Three lower bounds compared for a quadratic-plus-quartic potential on the line

(a) A particle on the line has H = −d²/dx² + V with V = x⁴/10 + x²/2 (ħ²/2m = 1). E₀ is its lowest energy among odd states. Bound E₀ by a solvable potential, by a factorization and by Temple's inequality.
(b) As in (a), with V = 2x⁴ + x²/2.

Bounds are rounded outwards (lower ones down, upper ones up), and energy variances are rounded up. Gaps, percentages and ratios of misses come from the rounded numbers as printed.

(a) Writing ψ = xf(|x|) makes f a radial function in 3 dimensions, with ∇²f = f″ + 2f′/x and weight x². Below, x stands for |x|.

The harmonic potential V₀ = 49x²/64 has levels eₙ = (7/8)(4n + 3). Since
  V − V₀ + 8/45 = x⁴/10 − 17x²/64 + 8/45 = (1/10)(x² − 4/3)² + x²/960 ≥ 0
min–max gives E₀ ≥ 21/8 − 8/45 = 881/360.

For real W(x), integrating ‖f′ + Wf‖² by parts gives H = A†A + U, with A = d/dx + W and U = V + div W − W², where div W = W′ + 2W/x (it is enough to treat f that vanish near x = 0). As A†A ≥ 0, E₀ ≥ inf U, and a number lies under U if the difference can be written with no negative term. With W = bx² + ax, U = (1/10 − b²)x⁴ − 2abx³ + (1/2 − a²)x² + 4bx + 3a, and inf U is largest near a = 0.849 and b = 0.0754. For W = 7x²/100 + 17x/20,
  div W = 7x/25 + 51/20 and W² = 49x⁴/10000 + 119x³/1000 + 289x²/400
  U = 951x⁴/10000 − 119x³/1000 − 89x²/400 + 7x/25 + 51/20
  U − 5089/2000 = x(x − 7/5)²(951x/10000 + 1841/12500) + (109/31250)(x − 5/4)² + 4x/78125 + 1/20000 ≥ 0
so E₀ ≥ 5089/2000 = 2.5445.

Let E₁ be the next level in this sector. The harmonic potential V₀ = x² has levels eₙ = 4n + 3. Since
  V − V₀ + 5/8 = x⁴/10 − x²/2 + 5/8 = (1/10)(x² − 5/2)² ≥ 0
min–max gives E₁ ≥ 7 − 5/8 = 51/8. If E₁ ≥ ρ, then (H − E₀)(H − ρ) ≥ 0, so a state of mean energy η < ρ and variance σ² gives Temple's bounds η − σ²/(ρ − η) ≤ E₀ ≤ η.

For f = φ = e^(−x²/2), (H − 3)f = (x⁴/10 − x²/2)φ. Averaging over the normalized φ², ⟨xⁿ⁺²⟩/⟨xⁿ⟩ = (n + 3)/2, so ⟨x²⟩ = 3/2, ⟨x⁴⟩ = 15/4, ⟨x⁶⟩ = 105/8 and ⟨x⁸⟩ = 945/16. Then
  (f, (H − 3)f) = ⟨x⁴/10 − x²/2⟩ = 3/8 − 3/4 = −3/8
  ‖(H − 3)f‖² = ⟨x⁸/100 − x⁶/10 + x⁴/4⟩ = 189/320 − 21/16 + 15/16 = 69/320
so η = 3 − 3/8 = 21/8 and σ² = 69/320 − (3/8)² = 3/40. Thus E₀ ≥ 21/8 − (3/40)/(51/8 − 21/8) = 521/200 = 2.605.

So 2.6050 ≤ E₀ ≤ 2.6250, a gap of 0.76% of the height above the bottom of the well. Numerically (uncertified) E₀ ≈ 2.61723. On the same scale the lower bounds 2.4472, 2.5445 and 2.6050 miss it by 6.5%, 2.8% and 0.47%, and the upper by 0.30%. Here Temple's inequality comes 0.07273/0.01223 ≈ 5.9 times closer than the factorization.

(b) The harmonic potential V₀ = 4x² has levels eₙ = 2(4n + 3). Since
  V − V₀ + 49/32 = 2x⁴ − 7x²/2 + 49/32 = 2(x² − 7/8)² ≥ 0
min–max gives E₀ ≥ 6 − 49/32 = 143/32.

With W = bx² + ax, U = (2 − b²)x⁴ − 2abx³ + (1/2 − a²)x² + 4bx + 3a, and inf U is largest near a = 1.62 and b = 0.471. For W = 9x²/20 + 33x/20,
  div W = 9x/5 + 99/20 and W² = 81x⁴/400 + 297x³/200 + 1089x²/400
  U = 719x⁴/400 − 297x³/200 − 889x²/400 + 9x/5 + 99/20
  U − 24/5 = (x − 1)²(719x²/400 + 21x/10 + 3/20) + x³/100 + 3x²/100 ≥ 0
so E₀ ≥ 24/5 = 4.8.

The harmonic potential V₀ = 25x²/4 has levels eₙ = (5/2)(4n + 3). Since
  V − V₀ + 25/6 = 2x⁴ − 23x²/4 + 25/6 = 2(x² − 23/16)² + 13/384 ≥ 0
min–max gives E₁ ≥ 35/2 − 25/6 = 40/3.

For f = (1 + 2x²/3)φ with φ = e^(−3x²/2), (H − 5)f = (4x⁶/3 − 11x⁴/3 + 13x²/6)φ. Averaging over the normalized φ², ⟨xⁿ⁺²⟩/⟨xⁿ⟩ = (n + 3)/6, so ⟨x²⟩ = 1/2, ⟨x⁴⟩ = 5/12, ⟨x⁶⟩ = 35/72, ⟨x⁸⟩ = 35/48, ⟨x¹⁰⟩ = 385/288 and ⟨x¹²⟩ = 5005/1728. Then
  ‖f‖² = ⟨4x⁴/9 + 4x²/3 + 1⟩ = 5/27 + 2/3 + 1 = 50/27
  (f, (H − 5)f) = ⟨8x⁸/9 − 10x⁶/9 − 20x⁴/9 + 13x²/6⟩ = 35/54 − 175/324 − 25/27 + 13/12 = 43/162
  ‖(H − 5)f‖² = ⟨16x¹²/9 − 88x¹⁰/9 + 173x⁸/9 − 143x⁶/9 + 169x⁴/36⟩ = 5005/972 − 4235/324 + 6055/432 − 5005/648 + 845/432 = 635/1944
so η = 5 + (43/162)/(50/27) = 1543/300 and σ² = (635/1944)/(50/27) − (43/300)² < 0.156. Thus E₀ ≥ 1543/300 − 0.156/(40/3 − 1543/300) = 3587/700 > 5.1242.

So 5.1242 ≤ E₀ ≤ 5.1434, a gap of 0.37% of the height above the bottom of the well. Numerically (uncertified) E₀ ≈ 5.13812. On the same scale the lower bounds 4.4687, 4.8000 and 5.1242 miss it by 13%, 6.6% and 0.27%, and the upper by 0.10%. Here Temple's inequality comes 0.33812/0.01392 ≈ 24 times closer than the factorization.